A two-dimensional negative trion: a lower bound from the local energy, built term by term

Particles 1, 2 and 3 move in the xy plane with masses 1, 1 and 4 and charges −1, −1 and 1, and their centre of mass is at rest. The distances of 1 and 2 from 3 are a and b, and from each other u. Throughout, ∇² stands for Σ∇ᵢ²/mᵢ and ∇f·∇g for Σ∇ᵢf·∇ᵢg/mᵢ, summed over the moving particles. E is the ground-state energy. In units with ħ = 1, in which the Coulomb energy of unit charges at unit distance is 1,
  H = −∇²/2 + V, with V = −1/a − 1/b + 1/u.
A large variational calculation gives E ≈ −1.78237 (computed), and the continuum starts at −1.6. The task is to prove a lower bound without a basis set.

The configurations are |a − b| ≤ u ≤ a + b. The cosines of the triangle's angles at 1, 2 and 3 are c₁ = (a² + u² − b²)/(2au), c₂ = (b² + u² − a²)/(2bu) and c = (a² + b² − u²)/(2ab). The lowest state is unique and has no nodes, so it is a function of a, b and u that is symmetric in a and b. With Δ = ∇²,
  |∇a|² = 5/4, |∇b|² = 5/4, |∇u|² = 2, ∇a·∇b = c/4, ∇a·∇u = c₁, ∇b·∇u = c₂, Δa = 5/(4a), Δb = 5/(4b), Δu = 2/u.

The local energy of φ = exp(−S) is
  W = Hφ/φ = V + ΔS/2 − |∇S|²/2.
For any state ψ of this form, integration by parts gives ⟨ψ|H − W|ψ⟩ = ∫|∇ψ − ψ∇φ/φ|²/2 ≥ 0, so E ≥ inf W (Barta's inequality). Here S must be finite inside the region. It may have cusps, but no kink across a surface, which would add a delta function to W. W is concave in the coefficients of S, so optimizing them is a convex problem with one constraint for each configuration, and only a few constraints are active. Adding a multiple of f to S changes W at the rate Δf/2 − ∇S·∇f. It can raise the best bound by at most its coefficient times the sum of these rates, weighted by the active constraints' Lagrange multipliers. Limits are for ε → 0⁺. Where W diverges, the constraint is that its leading coefficient is not negative, and the rates are those of that coefficient. The rates use the printed coefficients. Multipliers and optimized values are only computed. The multipliers add up to 1, apart from those where W diverges, and negligible ones are left out. “Proved” means that W ≥ the bound, with its denominators cleared, was verified rigorously for all configurations by Bernstein subdivision. Proved bounds are rounded down, and the gaps and their percentages come from the bounds and E as printed.

Start with S = α(a + b) + βu, for which
  W = (5α − 8)/(8a) + (5α − 8)/(8b) + (β + 1)/u − 5α²/4 − β² − α²c/4 − αβc₁ − αβc₂.
With β = 0 and α = 1.6, E ≥ −3.9 is proved, which leaves a gap of 2.1 to the computed E.
At the optimum, the active constraints are:
  (1) a = 1/ε + 1, b = 1, u = 1/ε (particle 1 far away, in line on the same side of 3): W → −3α²/2 − β² + 5α/8 − 1, multiplier 1
  (2) a = 1 + ε, b = ε, u = 1 (particle 2 at 3, in line on the same side of 3): εW → 5α/8 − 1, multiplier 6.7
Constraint (1) lies on a = 1/ε + b, u = 1/ε, where
  W → (5α − 8)/(8b) − 3α²/2 − β².

Each new term comes from a scan of simple ones, with constants sized from the variational wave function. Every candidate in turn is added, with all the coefficients roughly optimized, and one is picked by how much of the gap it closes, with a penalty for a long Δf. The other candidates shown are sampled afterwards, favouring those that gain, but leaving out any that beat it or nearly tie. Pairs of the candidates shown are tried too, though some may be skipped. A pair is kept only if it looks clearly better than those tried that include the term picked and have no tiny coefficient. The search also tries dropping a term that it added earlier, or changing any constant in it. These tries are reported only when they are adopted.

Round 1. About 110 candidates are tried for a term γf, including these:
  f = (b − u)/(0.3 + a) + (a − u)/(0.3 + b).
  f = ln(30 + a² + b² + u²), Δf = 3(180 + 4a² + 4b² + u²)/(30 + a² + b² + u²)².
  f = a²/(3 + a) + b²/(3 + b), Δf = 5/(3 + a) − 25a/(4(3 + a)²) + 5a²/(2(3 + a)³) + 5/(3 + b) − 25b/(4(3 + b)²) + 5b²/(2(3 + b)³).
  f = ab/(a + b), Δf = (5a⁴ − 3a³b − 3ab³ − 2abu² + 5b⁴)/(4ab(a + b)³).
One more from the sample is left out, because its weighted sum of rates is unreliable.
With all the coefficients optimized again:
  f | rates at (1), (2) | weighted sum | best γ | bound
  (b − u)/(0.3 + a) + (a − u)/(0.3 + b) | −0.97, 0.48 | 2.2 | no gain (meaning under about 1% of what is left to gain)
  ln(30 + a² + b² + u²) | 0, 0 | 0 | no gain
  a²/(3 + a) + b²/(3 + b) | −3.0, 0 | −3 | −1.4 | −2.58
  ab/(a + b) | −1.8, 0.63 | 2.4 | 0.48 | −2.86
Keep a²/(3 + a) + b²/(3 + b), so that S = α(a + b) + βu + γ(a²/(3 + a) + b²/(3 + b)).
With γ = −1.4, β = 0.14 and α = 1.8, E ≥ −2.61 is proved, which leaves a gap of 0.83.
At the optimum, the active constraint is:
  (1) a = 1.39, b = 0.2, u = 1.31 (63° apart as seen from 3): multiplier 1

Round 2. About 110 candidates are tried for a term δf, including these:
  f = (a − u)²/(1 + a + u) + (b − u)²/(1 + b + u).
  f = u²/(a + b), Δf = 8/(a + b) − 5u²/(4a(a + b)²) − 5u²/(4b(a + b)²) − 4u(c₁ + c₂)/(a + b)² + u²(5 + c)/(a + b)³.
  f = u/(1 + a + b), Δf = 2/(u(1 + a + b)) − 2(c₁ + c₂)/(1 + a + b)² − 5u/(4a(1 + a + b)²) − 5u/(4b(1 + a + b)²) + u(5 + c)/(1 + a + b)³.
  f = 1/(5 + a + b + u), Δf = −5/(4a(5 + a + b + u)²) − 5/(4b(5 + a + b + u)²) − 2/(u(5 + a + b + u)²) + (9 + c + 4c₁ + 4c₂)/(5 + a + b + u)³.
  f = ab/(a + b + u), Δf = (4a⁴ − 8a³b + 5a³u + 2a²u² − 8ab³ − 2abu² + 4b⁴ + 5b³u + 2b²u² − u⁴)/(4abu(a + b + u)²).
  f = ab/(5 + a + b)², Δf = 5a/(4b(5 + a + b)²) + 5b/(4a(5 + a + b)²) + c/(2(5 + a + b)²) − a(15 + 2c)/(2(5 + a + b)³) − b(15 + 2c)/(2(5 + a + b)³) + 3ab(5 + c)/(5 + a + b)⁴.
One more from the sample is left out, because its weighted sum of rates is unreliable.
With all the coefficients optimized again:
  f | rate at (1) | best δ | bound
  (a − u)²/(1 + a + u) + (b − u)²/(1 + b + u) | 0.70 | 0.065 | −2.55
  u²/(a + b) | 1.8 | 0.21 | −2.37
  u/(1 + a + b) | 0.14 | 0.33 | −2.55
  1/(5 + a + b + u) | 0.015 | 5.8 | −2.52
  ab/(a + b + u) | 0.29 | 1.0 | −2.29
  ab/(5 + a + b)² | 0.016 | 5.6 | −2.50
Keep ab/(a + b + u), so that S = α(a + b) + βu + γ(a²/(3 + a) + b²/(3 + b)) + δab/(a + b + u).
With δ = 1, γ = −0.6, β = 0.09 and α = 1.25, E ≥ −2.3 is proved, which leaves a gap of 0.52.
At the optimum, the active constraints are:
  (1) a = 2.79, b = 0.29, u = 2.5 (in line on the same side of 3): multiplier 0.58
  (2) a = 0.57, b = 0.18, u = 0.75 (in line on opposite sides of 3): multiplier 0.42

Round 3. About 110 candidates are tried for a term ηf, including these:
  f = 1/(5 + a + b), Δf = −5/(4a(5 + a + b)²) − 5/(4b(5 + a + b)²) + (5 + c)/(5 + a + b)³.
  f = ab/(a + b).
  f = ln(30 + a² + b² + u²).
  f = (a − u)²/(1 + a + u) + (b − u)²/(1 + b + u).
With all the coefficients optimized again:
  f | rates at (1), (2) | weighted sum | best η | bound
  1/(5 + a + b) | 0.026, −0.044 | −0.0034 | −5.8 | −2.27
  ab/(a + b) | −0.35, −0.13 | −0.26 | −0.75 | −2.17
  ln(30 + a² + b² + u²) | 0.022, 0.092 | 0.051 | 1.5 | −2.24
  (a − u)²/(1 + a + u) + (b − u)²/(1 + b + u) | 2.2, −1.0 | 0.86 | 0.083 | −2.24
Keep ab/(a + b), so that S = α(a + b) + βu + γ(a²/(3 + a) + b²/(3 + b)) + δab/(a + b + u) + ηab/(a + b).
With η = −0.8, δ = 2.3, γ = −0.9, β = 0.05 and α = 1.33, E ≥ −2.18 is proved, which leaves a gap of 0.40.
At the optimum, the active constraints are:
  (1) a = 0.95, b = 0.17, u = 1.12 (in line on opposite sides of 3): multiplier 0.47
  (2) a = 1.9, b = 0.5, u = 1.4 (in line on the same side of 3): multiplier 0.41
  (3) a = 1/ε + 0.19, b = 0.19, u = 1/ε (particle 1 far away, in line on the same side of 3): multiplier 0.12

Round 4. About 110 candidates are tried for a term ζf, including these:
  f = u²/(2 + u), Δf = 8/(2 + u) − 10u/(2 + u)² + 4u²/(2 + u)³.
  f = (a − b)²/(5 + a + b)³, Δf = 5(a − b)/(2a(5 + a + b)³) − 5(a − b)/(2b(5 + a + b)³) + (5 − c)/(5 + a + b)³ − 15(a − b)²/(4a(5 + a + b)⁴) − 15(a − b)²/(4b(5 + a + b)⁴) + 6(5 + c)(a − b)²/(5 + a + b)⁵.
  f = au/(5 + a + b + u) + bu/(5 + a + b + u).
  f = (b − u)²/(0.3 + a)² + (a − u)²/(0.3 + b)².
  f = (a − b)²/(1 + a + b)³, Δf = 5(a − b)/(2a(1 + a + b)³) − 5(a − b)/(2b(1 + a + b)³) + (5 − c)/(1 + a + b)³ − 15(a − b)²/(4a(1 + a + b)⁴) − 15(a − b)²/(4b(1 + a + b)⁴) + 6(5 + c)(a − b)²/(1 + a + b)⁵.
With all the coefficients optimized again:
  f | rates at (1), (2), (3) | weighted sum | best ζ | bound
  u²/(2 + u) | −0.71, 1.3, 1.0 | 0.32 | 0.29 | −2.10
  (a − b)²/(5 + a + b)³ | −0.0035, 0.011, 0 | 0.0029 | no gain
  au/(5 + a + b + u) + bu/(5 + a + b + u) | 0.15, 0.034, 0.33 | 0.12 | 0.63 | −2.11
  (b − u)²/(0.3 + a)² + (a − u)²/(0.3 + b)² | −8.1, −1.7, −4.5 | −5.0 | −0.011 | −2.14
  (a − b)²/(1 + a + b)³ | −0.040, 0.22, 0 | 0.071 | no gain
Keep u²/(2 + u), so that S = α(a + b) + βu + γ(a²/(3 + a) + b²/(3 + b)) + δab/(a + b + u) + ηab/(a + b) + ζu²/(2 + u).
With ζ = 0.3, η = −0.6, δ = 2.1, γ = −0.8, β = −0.18 and α = 1.23, E ≥ −2.11 is proved, which leaves a gap of 0.33.

So far, S = 1.23(a + b) − 0.18u − 0.8(a²/(3 + a) + b²/(3 + b)) + 2.1ab/(a + b + u) − 0.6ab/(a + b) + 0.3u²/(2 + u)
gives E ≥ −2.11. The gap is 15% of the first one, and 180% of the binding energy. Optimized, all the terms give −2.10, and leaving out one that was added earlier would give:
  without a²/(3 + a) + b²/(3 + b): −2.72
  without ab/(a + b + u): −2.38
  without ab/(a + b): −2.21

The search went further. Those steps are left out, as each gained little or was not proved, but they did lead to a better bound. The best one proved is E ≥ −2.08, which leaves a gap of 0.30, and comes from
  S = 1.22(a + b) − 0.14u − 1.3(a²/(3 + a) + b²/(3 + b)) + 1.8ab/(a + b + u) − 0.5ab/(a + b) + 0.3u²/(2 + u) + 0.4(a²/(1 + a) + b²/(1 + b)).